Lower bounds from smaller clusters, for an exciton on a neutral double donor with hole mass 1 and electron mass 1.25 in a plane

Five point charges move in a continuous plane, with H = Σ pᵢ²/2mᵢ + Σᵢ<ⱼ qᵢqⱼ/rᵢⱼ and ħ = 1. Particles 1 to 5 have charges +2, −1, −1, −1, +1 and masses ∞, 1.25, 1.25, 1.25, 1. E is the bottom of the spectrum. No exclusion principle is imposed, as if identical particles were bosons or all had different internal states. Labels such as 12 name groups of particles. Bound E by splitting H.

Bounds are rounded outwards (lower ones down, upper ones up). Gaps, and percentages of them, come from the printed numbers.

If H is split into pieces, E is at least the sum of their ground energies. An attraction −g/r with kinetic energy νk²/2, where the momentum k is conjugate to the separation, has the ground energy −2g²/ν. An isolated pair has ν = 1/mᵢ + 1/mⱼ:
attracting pairs | g | ν | energy alone
12, 13, 14 | 2 | 0.8 | −10
25, 35, 45 | 1 | 1.8 | −10/9

Drop the repulsions (15, 23, 24, 34) and divide each particle's kinetic energy equally among its attractions. Rounded down, the pairs get ν₁₂ = ν₁₃ = ν₁₄ = 0.4; ν₂₅ = ν₃₅ = ν₄₅ = 11/15, so E ≥ −2[3 × 4/0.4 + 3 × 1/(11/15)] ≥ −68.182. Better, particle 2 gives 0.94 to 12 and 0.06 to 25; 3 gives 0.94 to 13 and 0.06 to 35; 4 gives 0.94 to 14 and 0.06 to 45; 5 gives 1/3 to 25, 1/3 to 35 and 1/3 to 45. Then ν₁₂ = ν₁₃ = ν₁₄ = 0.752; ν₂₅ = ν₃₅ = ν₄₅ = 0.3813, and E ≥ −2[3 × 4/0.752 + 3 × 1/0.3813] ≥ −47.651.

Any combination Σcₙpₙ with cⱼ − cᵢ = 1 (and c₁ = 0) is conjugate to the separation of i and j. A semidefinite program picks
k₁₂ = p₂ + 0.009p₃ + 0.009p₄ + 0.128p₅, ν₁₂ = 0.741
k₁₃ = 0.009p₂ + p₃ + 0.009p₄ + 0.128p₅, ν₁₃ = 0.741
k₁₄ = 0.009p₂ + 0.009p₃ + p₄ + 0.128p₅, ν₁₄ = 0.741
k₂₅ = −0.292p₂ + 0.04p₃ + 0.04p₄ + 0.708p₅, ν₂₅ = 0.64
k₃₅ = 0.04p₂ − 0.292p₃ + 0.04p₄ + 0.708p₅, ν₃₅ = 0.64
k₄₅ = 0.04p₂ + 0.04p₃ − 0.292p₄ + 0.708p₅, ν₄₅ = 0.64
To three decimals, Σνk² is 0.798p₂² + 0.798p₃² + 0.798p₄² + 0.999p₅² − 0.001p₂·p₃ − 0.001p₂·p₄ + 0.001p₂·p₅ − 0.001p₃·p₄ + 0.001p₃·p₅ + 0.001p₄·p₅, and twice the kinetic energy is 0.8p₂² + 0.8p₃² + 0.8p₄² + p₅². Unrounded, the latter minus the former is positive semidefinite. So E ≥ −2[3 × 4/0.741 + 3 × 1/0.64] ≥ −41.764.

A triple can also keep part of a repulsion. Each takes a positive part of the kinetic form, which fixes its three ν (rounded here, with their shares of the isolated values; the rest of each is spent in triples that lack that pair). Its energy is at least inf (hφ)/φ for its Hamiltonian h and any φ > 0 (Barta). Here log φ is a polynomial of 255 terms in compactified distances, and Bernstein expansions verify the infimum. With optimized shares:
123 (and likewise 124, 134): potential −0.81/r₁₂ − 0.81/r₁₃ + 0.99/r₂₃, with ν₁₂ = 0.3013 (38%), ν₁₃ = 0.3013 (38%), ν₂₃ = 0.5198 (32%). Its pair 12 alone would have −4.355, and the triple is above −4.4277.
125 (and likewise 135, 145): potential −0.38/r₁₂ − 0.98/r₂₅ + (2/3)/r₁₅, with ν₁₂ = 0.1932 (24%), ν₂₅ = 0.8786 (49%), ν₁₅ = 0.2890 (29%). Its pair 25 alone would have −2.186, and the triple is above −2.2350.
235 (and likewise 245, 345): potential −0.01/r₂₅ − 0.01/r₃₅ + 0.01/r₂₃, with ν₂₅ = 0.01142 (0.63%), ν₃₅ = 0.01142 (0.63%), ν₂₃ = 0.00015 (0.0094%). Its pair 25 alone would have −0.0175, and the triple is above −0.0236.
So E ≥ −3 × 4.4277 − 3 × 2.2350 − 3 × 0.0236 ≥ −20.059.

From above, 300 correlated Gaussians give E ≤ −17.526, in ball arithmetic. Relative to that energy:
pieces | E ≥ | gap | seconds
pairs, equal shares | −68.182 | 289% | –
pairs, tuned shares | −47.651 | 172% | –
pairs, mixed momenta | −41.764 | 138% | 0.03
triples | −20.059 | 14% | 100
Thus −20.059 ≤ E ≤ −17.526, from the row for triples. Triples close 90% of the gap that pairs leave.

The rest is uncertified. The triples' own trial energies add up to −19.710, so up to about 14% of their gap comes from bounding them, and the rest from the splitting. With the repulsions dropped, the best triples would give about −40.2. In the Gaussian state the repulsion is 3.80 (15) and 10.3 (23, 24, 34), or 58% of the pairs' gap of 24.238. Each triple's mean in that state exceeds its bound. The last column is the loss, relative to |E|, of the best splitting without that triple and its copies.
triple | mean | excess, over all copies | loss without it
123 (×3) | −3.9921 | 1.3068 | 62%
125 (×3) | −1.8531 | 1.1457 | 35%
235 (×3) | 0.0029 | 0.0795 | under 0.5%

The relaxations' optimal ⟨1/r⟩, beside the Gaussian state's:
pairs | coupling | pairs' optimum | triples' optimum | Gaussians
12, 13, 14 | −2 | 10.8 | 6.5 | 7.14
15 | +2 | dropped | 1.9 | 1.90
23, 24, 34 | +1 | dropped | 1.9 | 3.44
25, 35, 45 | −1 | 6.25 | 3.2 | 2.11